A two-dimensional donor in a disc with a magnetic field: Temple and Lehmann bounds

In effective atomic units, H = ½(−i∇ + A)² − 1/r acts in the 2D continuum region r < 6, with ψ = 0 at r = 6. The vector potential A_φ = 0.025r describes a uniform field B = 0.05. States go as e^(imφ). Enclose E, the lowest level with m = −1. Levels are counted within that sector.

Bounds, including intermediate ones, are rounded outwards (lower ones down, upper ones up). Gaps and percentages come from the printed numbers.

If E < ρ ≤ E₂, the second level, then (H − E)(H − ρ) ≥ 0. That gives Temple's E ≥ ⟨H⟩ − variance/(ρ − ⟨H⟩) whenever ⟨H⟩ < ρ. Here ½(m/r + A_φ)² = 0.5/r² − 0.025 + 0.0003125r². The terms −0.025 + 0.0003125r² are at least −0.025. Removing the wall at r = 6 lowers every level, to the Coulomb level n = 1 + 3/2 = 5/2, so E₂ ≥ −1²/(2·2.5²) − 0.025 = −0.1050. A share 0.57 of the kinetic energy holds −1/r above its level n = 3/2, −(2/9)/0.57. The other 0.43 sees the empty cavity, whose second level exceeds 0.6835, so E₂ ≥ 0.43·0.6835 − (2/9)/0.57 − 0.025 ≥ −0.1210. The tangent 1/r ≤ (15/32)/r² + 8/15 turns the empty cavity's Bessel order 1 into 1/4. That function's second positive zero exceeds 5.906, so E₂ ≥ 5.906²/72 − 8/15 − 0.025 ≥ −0.07388. Rounding down, take ρ = −0.08.

Put r = 6x and write the radial function as r f(x). On 0 < x < 1,
  Hf = [−100x f″ − 300f′ − (1200 + 180x − 81x³)f]/(7200x).
The measure is x³ dx, and f needs f(1) = 0. The first four basis functions are
  f₁ = 1 − x,  Hf₁ = −(1/8)/x + 17/120 + (1/40)x + (9/800)x² − (9/800)x³
  f₂ = x − x²,  Hf₂ = −(1/24)/x − 1/18 + (17/120)x + (1/40)x² + (9/800)x³ − (9/800)x⁴
  f₃ = x² − x³,  Hf₃ = −1/9 + (1/24)x + (17/120)x² + (1/40)x³ + (9/800)x⁴ − (9/800)x⁵
  f₄ = x³ − x⁴,  Hf₄ = −(5/24)x + (1/6)x² + (17/120)x³ + (1/40)x⁴ + (9/800)x⁵ − (9/800)x⁶
i, j | ⟨fᵢ, fⱼ⟩ | ⟨fᵢ, Hfⱼ⟩ | ⟨Hfᵢ, Hfⱼ⟩
1, 1 | 1/60 | −109/44800 | 224681/230400000
1, 2 | 1/105 | −179/201600 | 4512251/6652800000
2, 2 | 1/168 | −73/864000 | 5718841/8870400000
1, 3 | 1/168 | −91/288000 | ≈5.67619010e-4
2, 3 | 1/252 | 391/2079000 | ≈6.76356273e-4
3, 3 | 1/360 | 12007/33264000 | ≈7.97546555e-4
1, 4 | 1/252 | −53/693000 | ≈5.32782640e-4
2, 4 | 1/360 | 9257/33264000 | ≈7.19518006e-4
3, 4 | 1/495 | 67/163800 | ≈8.97555211e-4
4, 4 | 1/660 | 857/1921920 | ≈0.00104211219

Alone, f₁ has ⟨H⟩ = −327/2240 ≈ −0.1460 and variance 0.03720. Subtracting 0.03720/0.066 ≈ 0.564 gives E ≥ −0.710.
The 2×2 secular equation 6912000ε² − 830560ε − 473723 = 0 has roots −0.20851 and 0.32869 (rounded up), so E ≤ −0.20851. Lehmann's vector, which maximizes the Temple bound, is near
  f = 3f₁ − 2f₂ = 3 − 5x + 2x²,
  Hf = −(7/24)/x + 193/360 − (5/24)x − (13/800)x² − (9/160)x³ + (9/400)x⁴,
with ⟨H⟩ = −70039/360000 ≈ −0.195 and variance 0.01619. Subtracting 0.01619/0.115 ≈ 0.141 gives E ≥ −0.336.
The 3×3 secular equation ε³ − 1.18727ε² − 0.0709329ε + 0.0551794 ≈ 0 has roots −0.22441, 0.20352 and 1.2082 (rounded up), so E ≤ −0.22441. Lehmann's vector is near
  f = 6f₁ − 10f₂ + 5f₃ = 6 − 16x + 15x² − 5x³,
  Hf = −(1/3)/x + 17/20 − (127/120)x + (631/1200)x² − (11/200)x³ + (27/160)x⁴ − (9/160)x⁵,
with ⟨H⟩ = −24259/109296 ≈ −0.2220 and variance 0.006100. Subtracting 0.006100/0.142 ≈ 0.0430 gives E ≥ −0.2650.
The 4×4 secular equation ε⁴ − 3.54144ε³ + 2.31448ε² + 0.222365ε − 0.112017 ≈ 0 has roots −0.22640, 0.20225, 0.92725 and 2.6384 (rounded up), so E ≤ −0.22640. Lehmann's vector is near
  f = 10f₁ − 25f₂ + 25f₃ − 9f₄ = 10 − 35x + 50x² − 34x³ + 9x⁴,
  Hf = −(5/24)/x + 1/36 − (3/8)x + (367/240)x² − (167/160)x³ + (27/80)x⁴ − (153/400)x⁵ + (81/800)x⁶,
with ⟨H⟩ ≈ −0.226285 and variance 7.363e-4. Subtracting 7.363e-4/0.1463 ≈ 0.005033 gives E ≥ −0.23132.

More polynomials close the gap, which is given relative to Δ = E₂ − E ≈ 0.429:
functions | Ritz upper | Temple with Ritz's vector | Lehmann lower | gap/Δ | seconds
1 | −0.14 | −0.71 | −0.71 | 1.3 | 0.001
2 | −0.20 | −0.40 | −0.34 | 0.33 | 0.002
3 | −0.224 | −0.275 | −0.262 | 0.089 | 0.002
4 | −0.2264 | −0.2327 | −0.2310 | 0.011 | 0.004
6 | −0.2265370 | −0.2265540 | −0.2265466 | 2.2e-5 | 0.006
8 | −0.2265372256 | −0.2265372362 | −0.2265372306 | 1.2e-8 | 0.01

The lower bound that each floor gives, with four functions (the last is min Hψ/ψ for a polynomial with one node):
floor | ρ | Lehmann
free atom | −0.105 | −0.23193
shared kinetic energy | −0.121 | −0.23278
inverse-square tangent | −0.07388 | −0.23078
local energy | 0.201 | −0.22690
At ρ = −0.08, raising the lower bound from −0.2310 to −0.2265372306 closes 97.0% of the 4-function gap.

The sector's lowest level of H + g/r is concave in g, with slope ⟨1/r⟩. Local-energy bounds put it above −0.1771 at g = 0.1, above −0.2788 at g = −0.1 and below −0.2265 at g = 0. The two chords give 0.494 ≤ ⟨1/r⟩ ≤ 0.523.